Raising a lower bound with many small moment matrices: 5 electrons in 5 orbitals of ScB⁺ at 3.95 Å

ScB⁺, with its nuclei 3.95 Å apart along z. We keep 5 electrons in 5 atom-centred combinations of ROHF/def2-TZVP orbitals of the doublet, and freeze the other 20. They are 1 = s(B), 2 = dyz(Sc), 3 = py(B), 4 = sd(Sc), 5 = pz(B).

Let a_p and b_p remove an up and a down electron from orbital p, and E_pq = a_p†a_q + b_p†b_q. Then H = Σ h_pq E_pq + ½ Σ (pq|rs) (E_pq E_rs − δ_qr E_ps) is defined by these rounded integrals, with h_pq = h_qp and (pq|rs) = (qp|rs) = (rs|pq). Any others are set to zero. That can drop small repulsion integrals. With that and the rounding, this H is only a model of the active space. Energies are in millihartree.
h11 = −1762, h22 = −1283, h33 = −1464, h44 = −1239, h55 = −1530, h14 = −8, h15 = 52, h23 = 35, h45 = 8
(11|11) = 468, (11|22) = 144, (11|33) = 424, (11|44) = 131, (11|55) = 459, (22|22) = 467, (22|33) = 146, (22|44) = 397, (22|55) = 145, (33|33) = 415, (33|44) = 133, (33|55) = 402, (44|44) = 428, (44|55) = 131, (55|55) = 485
(13|13) = 87, (15|15) = 97, (23|23) = 4, (24|24) = 11, (35|35) = 23
(11|14) = 4, (11|15) = −5, (11|23) = −14, (22|14) = −6, (22|15) = −21, (22|23) = −18, (22|45) = −2, (33|14) = 3, (33|15) = −3, (33|23) = −13, (44|14) = −7, (44|15) = −18, (44|23) = −15, (44|45) = −2, (55|14) = 4, (55|15) = 7, (55|23) = −13
(12|13) = −5, (13|25) = −3, (15|23) = −3, (15|45) = 2

E₀ is the lowest energy of this finite-basis H for 5 electrons with total spin 1/2. ⟨H⟩ is linear in the moments γ_pq = ⟨E_pq⟩ and Γ(pq|rs) = ⟨E_pq E_rs⟩ − δ_qr γ_ps, the spin-free one- and two-electron reduced density matrices (RDMs). As H is real, we can take the state to be real, with γ_pq = γ_qp and Γ(pq|rs) = Γ(rs|pq) = Γ(qp|sr). Minimizing ⟨H⟩ over all values of the moments that meet a chosen set of necessary conditions is a semidefinite program, and gives a lower bound (the variational 2-RDM method, or bootstrap).

Our operators are the excitations E_pq, the triplet excitations M_pq = √6 b_p†a_q, the singlet pairs S_pq = b_q a_p + b_p a_q, the triplet pairs T_pq = √6 a_q a_p, the hole pairs S† and T†, and c_p = √2 a_p and c†. The square roots only clear fractions. Averaging a state over all directions of its spin leaves γ and Γ unchanged, so we always do so, for trial states too. Then γ and Γ determine the averages of our operators' products. Normal ordering gives
⟨E_pq†E_rs⟩ = δ_pr γ_qs + Γ(qp|rs)
⟨M_pq†M_rs⟩ = 3δ_pr γ_qs − Γ(qp|rs) − 2Γ(qs|rp)
⟨S_pq†S_rs⟩ = Γ(pr|qs) + Γ(ps|qr)
For holes, add 2δ_pq w_rs + 2δ_rs w_pq − δ_ps w_rq − δ_rq w_ps to each Γ(pq|rs), where w = δ − γ.

The N-representability conditions that we impose are:
- Sum rules, two for the number of electrons and one for the total spin: R = Σ γ_pp − 5, R_pq = Σ_r Γ(pq|rr) − 4γ_pq and V = Σ Γ(pq|qp) + 4 are zero.
- Box bounds: 0 ≤ γ_pp ≤ 2, 0 ≤ Γ(pp|qq) ≤ 4, and any other γ is within ±1 and Γ within ±2.
- ⟨A†A⟩ ≥ 0 for each single operator A above.
- The square O†O has ⟨O†O⟩ ≥ 0 for every real combination O of the operators in a chosen basis, so that their moment matrix ⟨A†B⟩ is positive semidefinite. It has a block for each type of operator, and the constant 1 counts as type E. Complete blocks give the P (S, T), Q (S†, T†) and G (E, M) conditions.

This H is small enough to diagonalize, so we do that first. To make a trial state, we take the main kets of the exact lowest state, and optimize and round their amplitudes. This trial state, which we don't normalize, gives an upper bound. In its kets, pq creates the singlet pair a_p†b_q† + a_q†b_p†, pp creates a_p†b_p†, and a lone p creates a_p†.
ψ = 50|11 45 2⟩ + 25|11 24 5⟩ − 8|33 45 2⟩ − 4|24 33 5⟩ + 2|11 45 3⟩ − 2|12 55 4⟩ − |15 44 2⟩
Its energy is U ≈ −5091.111. The orbitals hold 1.95, 1.00, 0.05, 1.00 and 1.00 electrons. By the gap we mean U minus the lower bound, and by a gain or loss a rise or fall of the lower bound. We also solve with complete blocks beforehand, and use that bound and E₀ to judge our progress and decide when to stop.

We start with these operators in the basis:
Complete blocks: E
The bound is then −5151.0.

Small matrices are cheaper than large ones, so instead of enlarging that basis we now choose small sets of operators of one type, and require each set's own moment matrix to be positive semidefinite. Sets may overlap. A step can start a new set, extend one, or merge two, and its cost is the number of new entries below the diagonal. At each step we look for moves that would rule out the current minimizer, and shortlist them by cheap estimates that use ψ. We try each candidate by solving again, and keep the one that gains most for its cost. Those that we show or work through are picked afterwards: the best of each sort of move, and a random sample of the others. Choices are made before rounding, and ties or very near ties are broken arbitrarily. Gains, losses and computed bounds follow from the rounded gaps, so a very small gain or loss shows as zero. Moments, matrix entries, weights and other diagnostics are each rounded from unrounded values, so they can disagree in the last digits, or show as zero when small. Numbers are computed in floating point unless they are called proved. Proved bounds are rounded outwards, and the windows between them come from the printed numbers. By the minimizer we mean the optimal moments, taken near their analytic centre if they aren't unique.

Steps 1 to 3, showing only what we keep:
step | gap | choice | cost | gain
1 | 59.9 | start {S11†, S33†} | 1 | 11.7
2 | 48.2 | add S55† to {S11†, S33†} | 2 | 27.9
3 | 20.26 | start {S22, S33} | 1 | 4.62

The dual solution is a certificate: it writes ⟨H⟩ as the bound plus nonnegative terms, such as weighted squares. A term's slack is its value in ψ, so the slacks add up to the gap and show where the bound, or ψ, falls short. In a tight certificate, an operator's square can therefore have a large weight only if the operator nearly annihilates ψ. A certificate's split into squares isn't unique, so squares that we quote in different places can come from different splits.

Step 4. The gap is 15.64. We try 20 candidates, and show 6.
Slack in each block or other part of the certificate, leaving out any that rounds to zero: single operators 2.4, E 8.2, S 0.9, S† 4.1.
Terms with most slack, taking at most one from each block: the square of E15 + 0.71 E55 + 0.52 E33 − 1.49 + … with weight 52 has 4.4; the square of S11† + 0.34 S55† + 0.3 S33† with weight 57 has 4.1.
The minimizer has Γ(25|25) = 1.18 (0.00 in ψ; coefficient 0 in ⟨H⟩), Γ(22|22) = 0.01 and Γ(55|55) = 0. For O = S22 − S55,
⟨O†O⟩ = 2Γ(22|22) + 2Γ(55|55) − 4Γ(25|25) = 0.02 + 0.00 − 4.72 = −4.70, against 0.01 in ψ.
candidate | a violated O | ⟨O†O⟩ | in ψ | cost | gain
add S55 to {S22, S33} | S22 − S55 | −4.7 | 0.01 | 2 | 0.68
start {M12, M25} | M12 + M25 | −3.0 | 0.59 | 1 | 0.62
start {M12, M25, M52} | M25 + 0.8 M52 + 0.5 M12 | −6.7 | 0.85 | 3 | 0.66
start {S15, S55} | S55 + 0.4 S15 | −0.12 | 0.10 | 1 | 1.38
start {S22, S55} | S22 − S55 | −4.7 | 0.01 | 1 | 0.35
start {S15†, S22†} | S15† − S22† | −2.0 | 0.03 | 1 | 0.64
We start {S15, S55}.

Step 5. The gap is 14.26. We try 19 candidates, and show 7.
candidate | a violated O | ⟨O†O⟩ | in ψ | cost | gain
add S11 to {S15, S55} | S55 + 0.2 S15 + 0.1 S11 | −0.053 | 0.052 | 2 | 0.78
add S22 to {S15, S55} | S22 − S55 | −4.0 | 0.01 | 2 | 0.67
start {M11, M15} | M11 + 0.5 M15 | −0.12 | 0.028 | 1 | 0.51
start {M11, M23} | M11 + 0.5 M23 | −0.23 | 0.028 | 1 | 0.91
start {S12†, S13†} | S13† − 0.7 S12† | −0.31 | 0.017 | 1 | 0.76
start {S15†, S22†} | S15† − S22† | −2.0 | 0.03 | 1 | 0.74
start {S15†, S44†} | S15† − S44† | −1.2 | 0.03 | 1 | 0.10
We start {M11, M23}.

Step 6. The gap is 13.35. We try 18 candidates, and show 6.
The minimizer has Γ(11|55) = 1.00 (1.95 in ψ), Γ(15|15) = −0.21 (0.00 in ψ; coefficient 97 in ⟨H⟩, counting every term with this moment), Γ(15|55) = −0.061 (−0.039 in ψ; coefficient 14 in ⟨H⟩), Γ(11|11) = 1.88, Γ(11|15) = −0.07, Γ(15|51) = −0.53 and Γ(55|55) = 0.016. For O = S55 + 0.3 S15 + 0.1 S11,
⟨O†O⟩ = 2Γ(55|55) + 0.09[Γ(11|55) + Γ(15|51)] + 0.02Γ(11|11) + 1.2Γ(15|55) + 0.4Γ(15|15) + 0.12Γ(11|15) = 0.032 + 0.042 + 0.038 − 0.073 − 0.084 − 0.008 = −0.053, against 0.084 in ψ.
candidate | a violated O | ⟨O†O⟩ | in ψ | cost | gain
merge {S22, S33} and {S15, S55} | S22 − 0.9 S55 − 0.4 S15 | −4.5 | 0.11 | 4 | 0.74
add S11 to {S15, S55} | S55 + 0.3 S15 + 0.1 S11 | −0.053 | 0.084 | 2 | 0.74
add S22 to {S15, S55} | S22 − S55 | −4.0 | 0.01 | 2 | 0.53
start {M12, M25} | M12 + M25 | −3.2 | 0.59 | 1 | 0.54
start {M25, M52} | M25 + 0.8 M52 | −4.1 | 0.83 | 1 | 0.27
start {S15†, S22†, S55†} | S22† − 0.6 S15† − 0.6 S55† | −3.1 | 0.02 | 3 | 0.57
We start {M12, M25}.

Step 7. The gap is 12.81. We try 23 candidates, and show 8.
candidate | a violated O | ⟨O†O⟩ | in ψ | cost | gain
add S55 to {S22, S33} | S22 − S55 | −2.2 | 0.01 | 2 | 0.23
add S11 to {S15, S55} | S55 + 0.3 S15 + 0.1 S11 | −0.044 | 0.084 | 2 | 0.56
add S33 to {S15, S55} | S33 + S55 | −0.90 | 0.11 | 2 | 0.21
start {M11, M22} | M11 + 0.1 M22 | −0.035 | 0.036 | 1 | 0.07
start {M11, M44} | M11 + 0.1 M44 | −0.036 | 0.038 | 1 | 0.32
start {S11, S33} | S33 + 0.1 S11 | −0.040 | 0.014 | 1 | 0.14
start {T14†, T15†, T45†} | T14† + 0.5 T15† + 0.5 T45† | −0.46 | 0.18 | 3 | 0.23
start {T14†, T45†} | T14† + 0.4 T45† | −0.25 | 0.13 | 1 | 0.18
We start {M11, M44}.

Step 8. The gap is 12.49. We try 20 candidates, and show 7.
candidate | a violated O | ⟨O†O⟩ | in ψ | cost | gain
merge {S22, S33} and {S15, S55} | S22 − S55 − 0.1 S15 | −2.8 | <0.01 | 4 | 0.36
add S11 to {S15, S55} | S55 + 0.3 S15 + 0.1 S11 | −0.033 | 0.084 | 2 | 0.45
add S22 to {S15, S55} | S22 − S55 | −2.7 | 0.01 | 2 | 0.06
add S33 to {S15, S55} | S33 + S55 | −1.1 | 0.11 | 2 | 0.32
add S15† to {S11†, S33†, S55†} | S15† − 0.9 S11† − 0.3 S33† − 0.3 S55† | −0.18 | 0.11 | 3 | 0.11
start {S11, S33} | S33 + 0.1 S11 | −0.037 | 0.014 | 1 | 0.11
start {S33, S55} | S33 + S55 | −1.1 | 0.11 | 1 | 0.32
We start {S33, S55}.

Step 9. The gap is 12.17. We try 23 candidates, and show 7.
candidate | a violated O | ⟨O†O⟩ | in ψ | cost | gain
merge {S22, S33} and {S33, S55} | S22 − S55 | −2.0 | 0.01 | 1 | 0.03
add S11 to {S15, S55} | S55 + 0.2 S15 + 0.1 S11 | −0.058 | 0.052 | 2 | 1.05
add S11 to {S33, S55} | S33 + 0.8 S55 + 0.2 S11 | −0.20 | 0.012 | 2 | 0.51
start {M11, M45} | M11 − M45 | −0.49 | 0.51 | 1 | 0.07
start {M25, M52} | M25 + 0.7 M52 | −1.5 | 0.76 | 1 | 0.03
start {S11, S33} | S33 + 0.1 S11 | −0.058 | 0.014 | 1 | 0.26
start {S22†, S55†} | S22† − 0.5 S55† | −0.58 | 0.008 | 1 | 0.02
We add S11 to {S15, S55}.

Step 10. The gap is 11.12. We try 24 candidates, and show 6.
The minimizer has Γ(33|33) = 0.024 (0.050 in ψ), Γ(11|11) = 1.87, Γ(11|15) = 0.01, Γ(11|55) = 1.20, Γ(13|13) = −0.281, Γ(13|53) = 0.02 and Γ(15|51) = −0.63. For O = S33 + 0.15 S11 − 0.1 S15,
⟨O†O⟩ = 2Γ(33|33) + 0.045Γ(11|11) + 0.01[Γ(11|55) + Γ(15|51)] + 0.6Γ(13|13) − 0.4Γ(13|53) − 0.06Γ(11|15) = 0.048 + 0.084 + 0.006 − 0.169 − 0.008 − 0.001 = −0.040, against 0.010 in ψ.
candidate | a violated O | ⟨O†O⟩ | in ψ | cost | gain
merge {S33, S55} and {S11, S15, S55} | S33 + 0.8 S55 + 0.2 S11 + 0.1 S15 | −0.20 | 0.009 | 2 | 0.37
add S11 to {S33, S55} | S33 + 0.8 S55 + 0.2 S11 | −0.19 | 0.012 | 2 | 0.37
start {M11, M15} | M11 + 0.5 M15 | −0.11 | 0.028 | 1 | 0.19
start {M11, M45} | M11 − M45 | −0.73 | 0.51 | 1 | 0.15
start {M25, M52} | M25 + 0.8 M52 | −3.1 | 0.83 | 1 | 0.04
start {S15†, S45†} | S15† + 0.1 S45† | −0.032 | 0.033 | 1 | 0.35
We start {S15†, S45†}.

Step 11. The gap is 10.77. We try 21 candidates, and show 6.
The minimizer has Γ(14|54) = 0.37 (0.00 in ψ; coefficient 0 in ⟨H⟩) and Γ(11|55) = 1.20 (1.95 in ψ). For A = S15† and B = S44†,
⟨A†A⟩ = 2 − γ11 − γ55 + Γ(11|55) + Γ(15|51) = 0.00
⟨A†B⟩ = 2Γ(14|54) = 0.73, ⟨B†B⟩ = 4 − 4γ44 + 2Γ(44|44) = 0
So O = A − B has ⟨O†O⟩ = −1.5, against 0.03 in ψ.
candidate | a violated O | ⟨O†O⟩ | in ψ | cost | gain
merge {S33, S55} and {S11, S15, S55} | S33 + 0.9 S55 + 0.2 S11 + 0.1 S15 | −0.21 | 0.008 | 2 | 0.29
add S15† to {S11†, S33†, S55†} | S15† − 0.6 S11† − 0.2 S33† | −0.10 | 0.063 | 3 | 0.19
add S44† to {S15†, S45†} | S15† − S44† | −1.5 | 0.03 | 2 | 0.35
start {M25, M52} | M25 + 0.8 M52 | −2.3 | 0.83 | 1 | 0.03
start {S15, S44} | S44 − 0.7 S15 | −0.68 | 0.48 | 1 | 0.20
start {S15†, S44†} | S15† − S44† | −1.5 | 0.03 | 1 | 0.29
We start {S15†, S44†}.

Step 12. The gap is 10.48. We try 19 candidates, and show 8.
Slack by part: single operators 0.8, E 4.5, M 0.4, S 1.5, S† 3.3.
Terms with most slack: the square of E15 + 0.69 E33 + 0.68 E55 − 1.76 + … with weight 29 has 2.0; the square of S11† + 0.3 S55† + 0.24 S33† with weight 65 has 1.7.
The minimizer has Γ(33|33) = 0.0329 (0.050 in ψ), Γ(11|11) = 1.88, Γ(11|15) = −0.03, Γ(11|55) = 1.20, Γ(13|13) = −0.276, Γ(13|53) = 0.025 and Γ(15|51) = −0.63. For O = S33 + 0.15 S11 − 0.1 S15,
⟨O†O⟩ = 2Γ(33|33) + 0.045Γ(11|11) + 0.01[Γ(11|55) + Γ(15|51)] + 0.6Γ(13|13) − 0.4Γ(13|53) − 0.06Γ(11|15) = 0.0658 + 0.0846 + 0.0057 − 0.1656 − 0.0100 + 0.0018 = −0.0177, against 0.010 in ψ.
candidate | a violated O | ⟨O†O⟩ | in ψ | cost | gain
merge {S22, S33} and {S33, S55} | S22 − S55 | −2.7 | 0.01 | 1 | 0.05
merge {S33, S55} and {S11, S15, S55} | S33 + 0.9 S55 + 0.2 S11 + 0.1 S15 | −0.21 | 0.008 | 2 | 0.32
merge {S15†, S45†} and {S15†, S44†} | S44† − 0.1 S45† | −0.017 | 0.015 | 1 | 0.06
add S55 to {S22, S33} | S22 − S55 | −2.7 | 0.01 | 2 | 0.05
add S11 to {S33, S55} | S33 + 0.8 S55 + 0.2 S11 | −0.19 | 0.012 | 2 | 0.32
start {M11, M15} | M11 + 0.3 M15 | −0.040 | 0.015 | 1 | 0.06
start {S12, S35} | S35 − 0.1 S12 | −0.017 | 0.036 | 1 | 0.19
start {S22, S55} | S22 − S55 | −2.7 | 0.01 | 1 | 0.05
We start {S12, S35}.

Step 13. The gap is 10.29. We try 26 candidates, and show 7.
candidate | a violated O | ⟨O†O⟩ | in ψ | cost | gain
merge {S33, S55} and {S11, S15, S55} | S33 + 0.9 S55 + 0.2 S11 + 0.1 S15 | −0.21 | 0.008 | 2 | 0.29
add S11 to {S33, S55} | S33 + 0.8 S55 + 0.2 S11 | −0.19 | 0.012 | 2 | 0.29
add S44 to {S33, S55} | S44 + S55 | −0.92 | 0.010 | 2 | 0.01
start {M12, M52} | M12 + 0.3 M52 | −0.14 | 0.12 | 1 | 0.03
start {S22, S55} | S22 − 0.9 S55 | −0.58 | 0.007 | 1 | 0.00
start {S12†, S13†} | S13† − 0.2 S12† | −0.014 | 0.0038 | 1 | 0.08
start {T25, T34} | T25 + 0.6 T34 | −0.33 | 0.53 | 1 | 0.03
We merge {S33, S55} and {S11, S15, S55}.

Step 14. The gap is 10.00. We try 26 candidates, and show 8.
candidate | a violated O | ⟨O†O⟩ | in ψ | cost | gain
merge {M11, M23} and {M11, M44} | M11 + 0.1 M23 + 0.03 M44 | −0.0028 | 0.012 | 1 | 0.06
add M22 to {M11, M23} | M11 + 0.1 M22 | −0.027 | 0.036 | 2 | 0.08
add S15† to {S11†, S33†, S55†} | S15† − 0.6 S11† − 0.2 S33† | −0.069 | 0.063 | 3 | 0.15
add S11† to {S15†, S45†} | S15† − 0.3 S11† | −0.019 | 0.035 | 2 | 0.09
start {M12, M52} | M12 + 0.3 M52 | −0.14 | 0.12 | 1 | 0.03
start {S12†, S13†} | S13† − 0.2 S12† | −0.013 | 0.0038 | 1 | 0.08
start {S44†, S45†} | S44† − 0.1 S45† | −0.018 | 0.015 | 1 | 0.06
start {T14†, T45†} | T14† + 0.5 T45† | −0.12 | 0.16 | 1 | 0.02
We start {S12†, S13†}.

Steps 15 to 20, showing only what we keep:
step | gap | choice | cost | gain
15 | 9.92 | start {M11, M22} | 1 | 0.08
16 | 9.84 | merge {S15†, S45†} and {S15†, S44†} | 1 | 0.08
17 | 9.76 | start {M23, M45} | 1 | 0.05
18 | 9.71 | start {T25, T34} | 1 | 0.06
19 | 9.65 | start {S15†, S22†} | 1 | 0.06
20 | 9.59 | add M33 to {M11, M44} | 2 | 0.07

We stop here, because our limited search finds no candidate that gains much for its cost, though a wider one might. We end with 13 sets and 24 entries, for which the bound is −5100.63 and the gap is 9.52:
set | loss if removed
M11, M23 | 0.00
M12, M25 | 0.00
M11, M22 | 0.14
M23, M45 | 0.10
M11, M33, M44 | 0.38
S22, S33 | 5.39
S12, S35 | 0.16
S11, S15, S33, S55 | 3.41
S11†, S33†, S55† | 19.99
S12†, S13† | 0.18
S15†, S44†, S45† | 0.56
S15†, S22† | 0.06
T25, T34 | 0.08
Merging all the sets of each type would take 86 entries and leave a gap of 9.09.

Completing every block, which gives all of P, Q and G, would leave a gap of 7.03. Adding the T1 and T2 conditions as well, ⟨O†O + OO†⟩ ≥ 0 for every cubic O, would leave 0.923.

For a proof in whole numbers, we take the conditions that we chose, and leave out operators or split blocks wherever that loses little. We then search for whole numbers near their sum-of-squares certificate for 20⟨H⟩, by lattice reduction and simulated annealing, having found nothing good enough for 4⟨H⟩ or 10⟨H⟩. Each Gram matrix Z below is given by its lower triangle. It is positive semidefinite, since in Gaussian elimination every pivot is positive, and so Σ Z_AB ⟨A†B⟩ ≥ 0.

1: 50318
E11: −16656 5590
E33: −16029 5375 5180
E55: −16000 5360 5166 5159
E15: −674 244 292 297 691
E22: −1200 181 182 193 −47 645
E23: −929 352 327 324 −59 −103 66
E14: 92 −23 −35 −40 1 −13 12 52
E32: 838 −300 −287 −284 −26 43 −30 −10 24
E51: 23 −4 8 9 116 −13 −15 −5 −1 21
E41: −750 243 235 233 5 33 10 0 −12 −1 14
E54: −235 77 76 77 39 8 0 4 −4 6 3 5
E45: 214 −61 −60 −61 7 −32 4 7 0 1 −4 0 4
Pivots: 50318, 77, 11, 6.6, 372, 0.41, 11, 10, 1.1, 0.05, 0.64, 0.29, 0.09

E13: 1235
E24: 2 117
E42: 3 110 113
E31: 244 −3 −2 49
E12: −51 17 18 −11 11
E21: −89 −18 −17 −17 0 10
E25: −54 15 12 −11 4 2 6
E52: −30 −12 −15 −6 −2 4 0 4
Pivots: 1235, 117, 10, 0.66, 5.5, 0.67, 0.89, 0.25

M11: 701
M44: 14 1
Pivots: 701, 0.72

S22: 38
S33: 35 36
Pivots: 38, 3.8

S35: 470
S12: −19 1
Pivots: 470, 0.23

S55: 432
S33: 26 59
S15: 97 0 23
S11: 49 12 10 7
Pivots: 432, 57, 0.63, 0.005

S11†: 1279
S55†: 378 112
S33†: 301 89 71
Pivots: 1279, 0.28, 0.16

S13†: 466
S12†: −32 3
Pivots: 466, 0.80

S15†: 976
S44†: −5 114
S45†: 27 −12 2
Pivots: 976, 114, 0.02

S15†: 239
S22†: −4 4
Pivots: 239, 3.9

Single squares, with |O|² = O†O: 10|E43|² + 15|M12|²
Sum rules: −8411 R − 1374 R11 − 280 R14 − 720 R15 + 3918 R22 − 600 R23 − 1362 R33 + 4022 R44 − 32 R45 − 1404 R55 − 5 V
Subtract the averages of all these from 20⟨H⟩. For example, these coefficients of 20⟨H⟩ split as follows:
γ15: 2080 = −800 (E) + 2880 (sum rules)
γ23: 1400 = −1064 (E) + 64 (S†) + 2400 (sum rules)
Γ(11|23): −560 = 104 (E) − 64 (S†) − 600 (sum rules)
Γ(13|13): 1740 = 488 (E) + 48 (S) + 1204 (S†)
Γ(15|22): −840 = −120 (E) − 720 (sum rules)
Γ(15|44): −720 = −720 (sum rules)
Γ(15|51): 1940 = 712 (E) + 23 (S) + 1215 (S†) − 10 (sum rules)
Γ(24|42): 220 = 230 (E) − 10 (sum rules)
The remainder is −102045 + 28Γ(22|22) + 5Γ(33|33) + 4Γ(33|55) + 38Γ(44|44) − Γ(45|54) + 12Γ(55|55), which by the box bounds is at least −102047.
So E₀ ≥ −102047/20. The computed bound was −5100.63, so this shorter proof gives up 1.72.

With the trial state, we have proved −5102.35 ≤ E₀ ≤ −5091.11, a window of 11.24. Our earlier diagonalization gave E₀ ≈ −5091.92, so the lower bound is off by 10.43 and the upper by 0.81.